Shifting the density of three strictly correlated dipoles on 10 sites of a triangular lattice

A finite lattice model has three dipoles, at most one per site. Along two unit vectors at 60°, the sites are A (1,0), B (2,0), C (0,1), D (1,1), E (2,1), F (0,2), G (1,2), H (2,2), J (0,3), K (1,3):

   A B
  C D E
   F G H
    J K

The dipolar pair energy 400/r³ is rounded to w = 400, 77, 50, 22, 15 at squared distances r² = 1, 3, 4, 7, 9. For 0 ≤ x ≤ 0.4 the mean occupations are ρ = A 0.2, B x, C 0.5, D 0.4, E 0.1 + x, F 0.3, G 0.6 − x, H 0.4, J 0.1, K 0.4 − x. A plan is a mixture of configurations (lists of occupied sites) with these means, and V(x) is the least mean repulsion of any plan.

The pair energies are
    B   C   D   E   F   G   H   J   K
A 400 400 400  77  77  50  22  22  15
B      77 400 400  50  77  50  22  22
C         400  50 400  77  22  50  22
D             400 400 400  77  77  50
E                  77 400 400  50  77
F                     400  50 400  77
G                         400 400 400
H                              77 400
J                                 400

Lower bounds. For a potential u on the sites, let c be the least of repulsion minus summed u over the 120 configurations. Averaging over a plan gives V(x) ≥ c + Σ u_i ρ_i(x), a line of slope u_B + u_E − u_G − u_K. Each u below is optimal at the stated x, and a configuration that attains c is in brackets.
1. At x = 0, u = (241, 0, 275, 619, 296, 330, 646, 268, 34, 268) has c = 527 − 1217 = −690 (AFG) and Σuρ = 1167.3 − 618x, so V ≥ 477.3 − 618x.
2. At x = 0.4, u = (81, 351, 323, 701, 647, 324, 378, 296, 0, 0) has c = 231 − 1052 = −821 (AEF) and Σuρ = 965.2 + 620x, so V ≥ 144.2 + 620x.
3. Lines 1 and 2 cross at x ≈ 0.27, where u = (268, 269, 268, 646, 565, 296, 592, 483, 0, 214) has c = 499 − 1397 = −898 (ADH) and Σuρ = 1225.3 + 28x, so V ≥ 327.3 + 28x.
4. Lines 1 and 3 cross at x ≈ 0.23, where u = (268, 34, 268, 646, 330, 296, 592, 248, 0, 214) has c = 499 − 1162 = −663 (ADH) and Σuρ = 1107.8 − 442x, so V ≥ 444.8 − 442x.
5. Lines 2 and 3 cross at x ≈ 0.31, where u = (81, 296, 268, 646, 592, 269, 378, 296, 0, 0) has c = 231 − 942 = −711 (AEF) and Σuρ = 893.7 + 510x, so V ≥ 182.7 + 510x.
6. Lines 1 and 4 cross at x ≈ 0.18, where u = (241, 0, 248, 619, 296, 303, 619, 241, 7, 241) has c = 465 − 1101 = −636 (ADK) and Σuρ = 1105.2 − 564x, so V ≥ 469.2 − 564x.

Upper bounds. At both ends, and wherever the highest line changes, a plan attains it:
x = 0: 0.3 CGH + 0.2 DFK + 0.1 AFG + 0.1 AGK + 0.1 CDK + 0.1 CEG + 0.1 DHJ costs 0.3·499 + 0.2·527 + 0.1·527 + 0.1·465 + 0.1·472 + 0.1·527 + 0.1·231 = 477.3.
Lines 1 and 6, x = 8.1/54 = 0.15: 0.2 CEG + 0.2 DFH + 0.15 BCG + 0.1 AFH + 0.1 AGK + 0.1 CDK + 0.1 DHJ + 0.05 CEK costs 0.2·527 + 0.2·527 + 0.15·231 + 0.1·149 + 0.1·465 + 0.1·472 + 0.1·231 + 0.05·149 = 384.6.
Lines 6 and 4, x = 24.4/122 = 0.2: 0.2 BCG + 0.2 CEG + 0.2 DFH + 0.1 ADK + 0.1 AFH + 0.1 CEK + 0.1 DHJ costs 0.2·231 + 0.2·527 + 0.2·527 + 0.1·465 + 0.1·149 + 0.1·149 + 0.1·231 = 356.4.
Lines 4 and 3, x = 117.5/470 = 0.25: 0.25 BCG + 0.2 DFH + 0.15 CEK + 0.1 AEF + 0.1 AEG + 0.1 CDH + 0.1 DHJ costs 0.25·231 + 0.2·527 + 0.15·149 + 0.1·231 + 0.1·527 + 0.1·499 + 0.1·231 = 334.3.
Lines 3 and 5, x = 144.6/482 = 0.3: 0.2 AEF + 0.2 BCG + 0.2 CDH + 0.1 BFH + 0.1 CEG + 0.1 DEK + 0.1 DHJ costs 0.2·231 + 0.2·231 + 0.2·499 + 0.1·150 + 0.1·527 + 0.1·527 + 0.1·231 = 335.7.
Lines 5 and 2, x = 38.5/110 = 0.35: 0.2 AEF + 0.2 CDH + 0.15 BCG + 0.1 BFH + 0.1 CEG + 0.1 DEJ + 0.05 BCH + 0.05 BDH + 0.05 DEK costs 0.2·231 + 0.2·499 + 0.15·231 + 0.1·150 + 0.1·527 + 0.1·527 + 0.05·149 + 0.05·527 + 0.05·527 = 361.2.
x = 0.4: 0.2 AEF + 0.1 BCG + 0.1 BCH + 0.1 BDH + 0.1 BFH + 0.1 CDE + 0.1 CDH + 0.1 CEG + 0.1 DEJ costs 0.2·231 + 0.1·231 + 0.1·149 + 0.1·527 + 0.1·150 + 0.1·850 + 0.1·499 + 0.1·527 + 0.1·527 = 392.2.
Mixing neighbouring plans attains it in between, so V is exact throughout. Its greatest sag below its end-to-end chord is 89.81, and relative to that the largest gap was 27% with 2 lines, 9.3% with 3, 5.0% with 4 and 2.1% with 5.

At a kink two potentials are optimal, so their difference stops a combination of counts n from fluctuating:
x | slope | in every optimal plan
0.15 | −618 → −564 | n(ABDE) = 1
0.2 | −564 → −442 | 61n(BE) + 54n(AD) + 47n(C) + 34n(H) + 20n(FJ) = 108, and also n(GHK) = 1
0.25 | −442 → 28 | n(BEH) = 1
0.3 | 28 → 510 | 27n(BE) − 27n(F) − 187n(AH) − 214n(GK) = −187, and also n(AGHK) = 1
0.35 | 510 → 620 | n(BCDEF) = 2
For any bias b between 28 and 510, V(x) − bx is least at x = 0.3.